A ground-state bootstrap for the ladder with Ising legs and Heisenberg rungs in a field

Each cell n ∈ ℤ has two spins ½, with Pauli matrices (Xₙ, Yₙ, Zₙ) and (X′ₙ, Y′ₙ, Z′ₙ), and

H = Σₙ [XₙXₙ₊₁ + X′ₙX′ₙ₊₁ − 0.25 (XₙX′ₙ + YₙY′ₙ + ZₙZ′ₙ) − 1.5 (Zₙ + Z′ₙ)].

Without a trial state, bound ⟨ZₙZ′ₙ⟩ and the energy per cell, e, in every translation-invariant ground state.

Bounds are rounded outwards (lower ones down, upper ones up). Widths and percentages come from the printed bounds.

A ground state is stationary and no local operator A can lower its energy, so ⟨[H, A]⟩ = 0 and ⟨A†[H, A]⟩ ≥ 0. For example,

[H, Xₙ] = 2i(−1.5Yₙ − 0.25YₙZ′ₙ + 0.25ZₙY′ₙ),
[H, Zₙ] = 2i(−0.25XₙY′ₙ + 0.25YₙX′ₙ − Xₙ₋₁Yₙ − YₙXₙ₊₁),
[H, X′ₙ] = 2i(−1.5Y′ₙ + 0.25YₙZ′ₙ − 0.25ZₙY′ₙ),
[H, Z′ₙ] = 2i(0.25XₙY′ₙ − 0.25YₙX′ₙ − X′ₙ₋₁Y′ₙ − Y′ₙX′ₙ₊₁).

A semidefinite program over locally translation-invariant density matrices on five spins (ordered 1, 1′, 2, …) gives only ⟨ZₙZ′ₙ⟩ ≥ −1. Each line adds one equation, or the real part of one inequality, rescaled and with its strings translated to the origin. It was picked for its gain and brevity, from up to 12 violated ones tried at that step. Its value at the previous optimum and the program's new bound follow. Any last steps that gained almost nothing are left out.
- A = 2X₁ + iY₁ + 2X₁Z′₁: ⟨62Z₁ − 28Z′₁ + 5X₁X′₁ + 8Y₁Y′₁ + 57Z₁Z′₁ − 8X₁X₂ − 32X′₁X′₂⟩ ≥ 28 (was −57.00), and still ⟨ZₙZ′ₙ⟩ ≥ −1.
- A = 2X′₁ + iY′₁ + Z₁X′₁: ⟨8Z₁ − 20Z′₁ − X₁X′₁ − 3Y₁Y′₁ − 15Z₁Z′₁ + 4X₁X₂ + 4X′₁X′₂⟩ ≤ −13 (was 40.31), and now ⟨ZₙZ′ₙ⟩ ≥ −0.163.
- A = 2X₁ + iY₁: ⟨30Z₁ − 4Z′₁ + X₁X′₁ + 4Y₁Y′₁ + 5Z₁Z′₁ − 8X₁X₂⟩ ≥ 24 (was 12.25), and now ⟨ZₙZ′ₙ⟩ ≥ 0.137.
- A = 2X′₁ + iY′₁: ⟨4Z₁ − 30Z′₁ − X₁X′₁ − 4Y₁Y′₁ − 5Z₁Z′₁ + 8X′₁X′₂⟩ ≤ −24 (was −19.76), and now ⟨ZₙZ′ₙ⟩ ≥ 0.277.

Starting afresh from ⟨ZₙZ′ₙ⟩ ≤ 1:
- A = 2X₁X′₁ + iX₁Y′₁ + iY₁X′₁: ⟨6Z₁ + 6Z′₁ − 6Z₁Z′₁ − X₁X₂ − X′₁X′₂⟩ ≥ 6 (was −6.00), and still ⟨ZₙZ′ₙ⟩ ≤ 1.
- A = Y₁X₂: ⟨4Z₁ + 6X₁X₂ − 6Y₁Y₂ + X₁Z′₁X₂ − Z₁X′₁X₂ − Y₁Y₂Z′₂ + Y₁Z₂Y′₂ + 4X₁Z₂X₃⟩ = 0 (was 4.00), and now ⟨ZₙZ′ₙ⟩ ≤ 0.957.

Starting afresh from e ≤ 3.377:
- A = X₁X′₁ + 2iX₁Y′₁ − Y₁Y′₁: ⟨12Z₁ + 12Z′₁ + X₁X′₁ + Y₁Y′₁ − 12Z₁Z′₁ − 2X₁X₂ − 10X′₁X′₂ + 4X′₁Z₂X′₂ + 4Z₁X′₁X′₂⟩ ≥ 12 (was −36.72), and now e ≤ 0.691.
- A = 2X₁ + 2iY₁ − iZ₁Y′₁: ⟨50Z₁ + 20X₁X′₁ + 17Y₁Y′₁ + 9Z₁Z′₁ − 40X₁X₂ − 8X′₁X′₂ + 8X′₁X₂Z′₂ + 8X₁Z′₁X′₂⟩ ≥ 52 (was −70.84), and now e ≤ 0.235.
- A = 2X′₁ + iY′₁ + Z₁X′₁: ⟨8Z₁ − 20Z′₁ − X₁X′₁ − 3Y₁Y′₁ − 15Z₁Z′₁ + 4X₁X₂ + 4X′₁X′₂⟩ ≤ −13 (was 38.06), and now e ≤ −1.783.

The state may be averaged over complex conjugation and over the Pauli strings that commute with H, which settles many equations. With the remaining ones that fit the window (for single strings A within it), and the inequalities of all A on k adjacent spins, the bounds are as follows. Widths are those of e, relative to the estimate |e| ≈ 3.55488 from the trial state below.

spins | k | equations | ⟨ZₙZ′ₙ⟩ | e | width / |e| | time
4 | 1 | 2 | 0.336 to 1 | −3.798 to −3.206 | 17% | 0.1 s
5 | 2 | 13 | 0.467 to 0.942 | −3.6928 to −3.255 | 12% | 0.7 s
6 | 3 | 80 | 0.584 to 0.910 | −3.630 to −3.390 | 6.8% | 13 s

A matrix-product state of bond dimension 32 has ⟨ZₙZ′ₙ⟩ = 0.8049 and proves e ≤ −3.55488. On five spins:

conditions | ⟨ZₙZ′ₙ⟩
equations only | −1 to 0.982
equations, k = 1 | 0.441 to 0.953
equations, k = 2 | 0.467 to 0.942
e ≤ −3.55488 only | 0.413 to 0.953
equations, k = 2, e ≤ −3.55488 | 0.530 to 0.909

On five spins positivity alone gives e ≥ −3.7109, and commutators raise that to −3.6928, closing about 12% of its gap to −3.55488. Without a trial state, the best bounds are 0.584 ≤ ⟨ZₙZ′ₙ⟩ ≤ 0.910 and −3.630 ≤ e ≤ −3.390. They come from the first table's row for six spins. The programs' certificates are not printed.